Temple–Kato bounds from the top down for a particle on the 4-sphere

(a) A particle on the unit 4-sphere has H = −∇² + V with V = −cos²θ (ħ²/2m = 1), where θ is the angle from a pole. E₀ < E₁ < … are its levels among functions of θ alone. Starting from a crude lower bound on E₂, enclose E₁ and then E₀.
(b) As in (a), with V = −2 cos²θ.
(c) As in (a), with V = −9 cos²θ.

Bounds are rounded outwards (lower ones down, upper ones up), and energy variances are rounded up. Gaps and percentages come from the rounded numbers as printed.

(a) Here ∇²ψ = ψ″ + 3ψ′ cot θ, with weight sin³θ. With c = cos θ ∈ [−1, 1], V = −c².

Without V, level n is n(n + 3). Since
  V + 1 = 1 − c² ≥ 0
min–max gives E₂ ≥ 10 − 1 = 9.

Write η for a state's mean energy and σ² for its variance. For χ = c + c³/12, (H − 4)χ = −c⁵/12 + c³/6 − c/2. Averaging over the normalized measure, ⟨cⁿ⁺²⟩/⟨cⁿ⟩ = (n + 1)/(n + 5) and odd moments vanish, so ⟨c²⟩ = 1/5, ⟨c⁴⟩ = 3/35, ⟨c⁶⟩ = 1/21, ⟨c⁸⟩ = 1/33 and ⟨c¹⁰⟩ = 3/143. Then
  ‖χ‖² = ⟨c⁶/144 + c⁴/6 + c²⟩ = 1/3024 + 1/70 + 1/5 = 649/3024
  (χ, (H − 4)χ) = ⟨−c⁸/144 − 5c⁶/72 + c⁴/8 − c²/2⟩ = −1/4752 − 5/1512 + 3/280 − 1/10 = −49/528
  ‖(H − 4)χ‖² = ⟨c¹⁰/144 − c⁸/36 + c⁶/9 − c⁴/6 + c²/4⟩ = 1/6864 − 1/1188 + 1/189 − 1/70 + 1/20 = 17431/432432
so η₁ = 4 + (−49/528)/(649/3024) = 25469/7139 and σ₁² = (17431/432432)/(649/3024) − (3087/7139)² < 0.000839. As (H − E₁)(H − 9) ≥ 0, E₁ ≥ 25469/7139 − 0.000839/(9 − 25469/7139) > 3.567432.

Now E₁ ≥ 7/2 serves in Temple's inequality for the lowest level. For ψ = 1 + c²/10, Hψ = −c⁴/10 − 1/5. With the same moments,
  ‖ψ‖² = ⟨c⁴/100 + c²/5 + 1⟩ = 3/3500 + 1/25 + 1 = 3643/3500
  (ψ, Hψ) = ⟨−c⁶/100 − c⁴/10 − c²/50 − 1/5⟩ = −1/2100 − 3/350 − 1/250 − 1/5 = −2237/10500
  ‖Hψ‖² = ⟨c⁸/100 + c⁴/25 + 1/25⟩ = 1/3300 + 3/875 + 1/25 = 5051/115500
so η = (−2237/10500)/(3643/3500) = −2237/10929 and σ² = (5051/115500)/(3643/3500) − (2237/10929)² < 0.00012. Thus E₀ ≥ −2237/10929 − 0.00012/(7/2 + 2237/10929) > −0.204718.

Since E₀ ≤ −2237/10929, also (H + 2237/10929)(H − E₁) ≥ 0, and χ gives Kato's E₁ ≤ 25469/7139 + 0.000839/(25469/7139 + 2237/10929) < 3.567809.

So −0.204718 ≤ E₀ ≤ −0.204684, a gap of 0.0043% of the zero-point energy (0.795). Numerically (uncertified) E₀ ≈ −0.2046954. On the same scale the lower bound misses it by 0.0028%, and the upper by 0.0014%. The interval 3.567432 ≤ E₁ ≤ 3.567809, around the numerical 3.5675275, is 0.010% of the numerical spacing.

(b) With c = cos θ ∈ [−1, 1], V = −2c².

Without V, level n is n(n + 3). Since
  V + 2 = 2 − 2c² = 2(1 − c²) ≥ 0
min–max gives E₂ ≥ 10 − 2 = 8.

For χ = c + c³/6, (H − 3)χ = c³/2 − c⁵/3. Averaging over the normalized measure, ⟨cⁿ⁺²⟩/⟨cⁿ⟩ = (n + 1)/(n + 5) and odd moments vanish, so ⟨c²⟩ = 1/5, ⟨c⁴⟩ = 3/35, ⟨c⁶⟩ = 1/21, ⟨c⁸⟩ = 1/33 and ⟨c¹⁰⟩ = 3/143. Then
  ‖χ‖² = ⟨c⁶/36 + c⁴/3 + c²⟩ = 1/756 + 1/35 + 1/5 = 869/3780
  (χ, (H − 3)χ) = ⟨−c⁸/18 − c⁶/4 + c⁴/2⟩ = −1/594 − 1/84 + 3/70 = 1217/41580
  ‖(H − 3)χ‖² = ⟨c¹⁰/9 − c⁸/3 + c⁶/4⟩ = 1/429 − 1/99 + 1/84 = 149/36036
so η₁ = 3 + (1217/41580)/(869/3780) = 29894/9559 and σ₁² = (149/36036)/(869/3780) − (1217/9559)² < 0.00178. As (H − E₁)(H − 8) ≥ 0, E₁ ≥ 29894/9559 − 0.00178/(8 − 29894/9559) > 3.12694.

Now E₁ ≥ 3 serves in Temple's inequality for the lowest level. For ψ = 1 + 7c²/30, Hψ = −7c⁴/15 + c²/3 − 7/15. With the same moments,
  ‖ψ‖² = ⟨49c⁴/900 + 7c²/15 + 1⟩ = 7/1500 + 7/75 + 1 = 549/500
  (ψ, Hψ) = ⟨−49c⁶/450 − 7c⁴/18 + 101c²/450 − 7/15⟩ = −7/1350 − 1/30 + 101/2250 − 7/15 = −3107/6750
  ‖Hψ‖² = ⟨49c⁸/225 − 14c⁶/45 + 41c⁴/75 − 14c²/45 + 49/225⟩ = 49/7425 − 2/135 + 41/875 − 14/225 + 49/225 = 50467/259875
so η = (−3107/6750)/(549/500) = −6214/14823 and σ² = (50467/259875)/(549/500) − (6214/14823)² < 0.00113. Thus E₀ ≥ −6214/14823 − 0.00113/(3 + 6214/14823) > −0.41955.

Since E₀ ≤ −6214/14823, also (H + 6214/14823)(H − E₁) ≥ 0, and χ gives Kato's E₁ ≤ 29894/9559 + 0.00178/(29894/9559 + 6214/14823) < 3.12782.

So −0.41955 ≤ E₀ ≤ −0.41921, a gap of 0.022% of the zero-point energy (1.58). Numerically (uncertified) E₀ ≈ −0.419294. On the same scale the lower bound misses it by 0.016%, and the upper by 0.0053%. The interval 3.12694 ≤ E₁ ≤ 3.12782, around the numerical 3.127202, is 0.025% of the numerical spacing.

(c) With c = cos θ ∈ [−1, 1], V = −9c².

Without V, level n is n(n + 3). Since
  V + 9 = 9 − 9c² = 9(1 − c²) ≥ 0
min–max gives E₂ ≥ 10 − 9 = 1.

For χ = c + c³, Hχ = −9c⁵ + 9c³ − 2c. Averaging over the normalized measure, ⟨cⁿ⁺²⟩/⟨cⁿ⟩ = (n + 1)/(n + 5) and odd moments vanish, so ⟨c²⟩ = 1/5, ⟨c⁴⟩ = 3/35, ⟨c⁶⟩ = 1/21, ⟨c⁸⟩ = 1/33 and ⟨c¹⁰⟩ = 3/143. Then
  ‖χ‖² = ⟨c⁶ + 2c⁴ + c²⟩ = 1/21 + 6/35 + 1/5 = 44/105
  (χ, Hχ) = ⟨−9c⁸ + 7c⁴ − 2c²⟩ = −3/11 + 3/5 − 2/5 = −4/55
  ‖Hχ‖² = ⟨81c¹⁰ − 162c⁸ + 117c⁶ − 36c⁴ + 4c²⟩ = 243/143 − 54/11 + 39/7 − 108/35 + 4/5 = 76/1001
so η₁ = (−4/55)/(44/105) = −21/121 and σ₁² = (76/1001)/(44/105) − (21/121)² < 0.152. As (H − E₁)(H − 1) ≥ 0, E₁ ≥ −21/121 − 0.152/(1 + 21/121) > −0.304.

Now E₁ ≥ −1/3 serves in Temple's inequality for the lowest level. For ψ = 1 + c², (H + 2)ψ = 3c² − 9c⁴. With the same moments,
  ‖ψ‖² = ⟨c⁴ + 2c² + 1⟩ = 3/35 + 2/5 + 1 = 52/35
  (ψ, (H + 2)ψ) = ⟨−9c⁶ − 6c⁴ + 3c²⟩ = −3/7 − 18/35 + 3/5 = −12/35
  ‖(H + 2)ψ‖² = ⟨81c⁸ − 54c⁶ + 9c⁴⟩ = 27/11 − 18/7 + 27/35 = 36/55
so η = −2 + (−12/35)/(52/35) = −29/13 and σ² = (36/55)/(52/35) − (3/13)² = 720/1859. Thus E₀ ≥ −29/13 − (720/1859)/(−1/3 + 29/13) = −991/407 > −2.435.

Since E₀ ≤ −29/13, also (H + 29/13)(H − E₁) ≥ 0, and χ gives Kato's E₁ ≤ −21/121 + 0.152/(−21/121 + 29/13) < −0.099.

So −2.435 ≤ E₀ ≤ −2.230, a gap of 3.0% of the zero-point energy (6.73). Numerically (uncertified) E₀ ≈ −2.2694. On the same scale the lower bound misses it by 2.5%, and the upper by 0.59%. The interval −0.304 ≤ E₁ ≤ −0.099, around the numerical −0.1785, is 9.8% of the numerical spacing.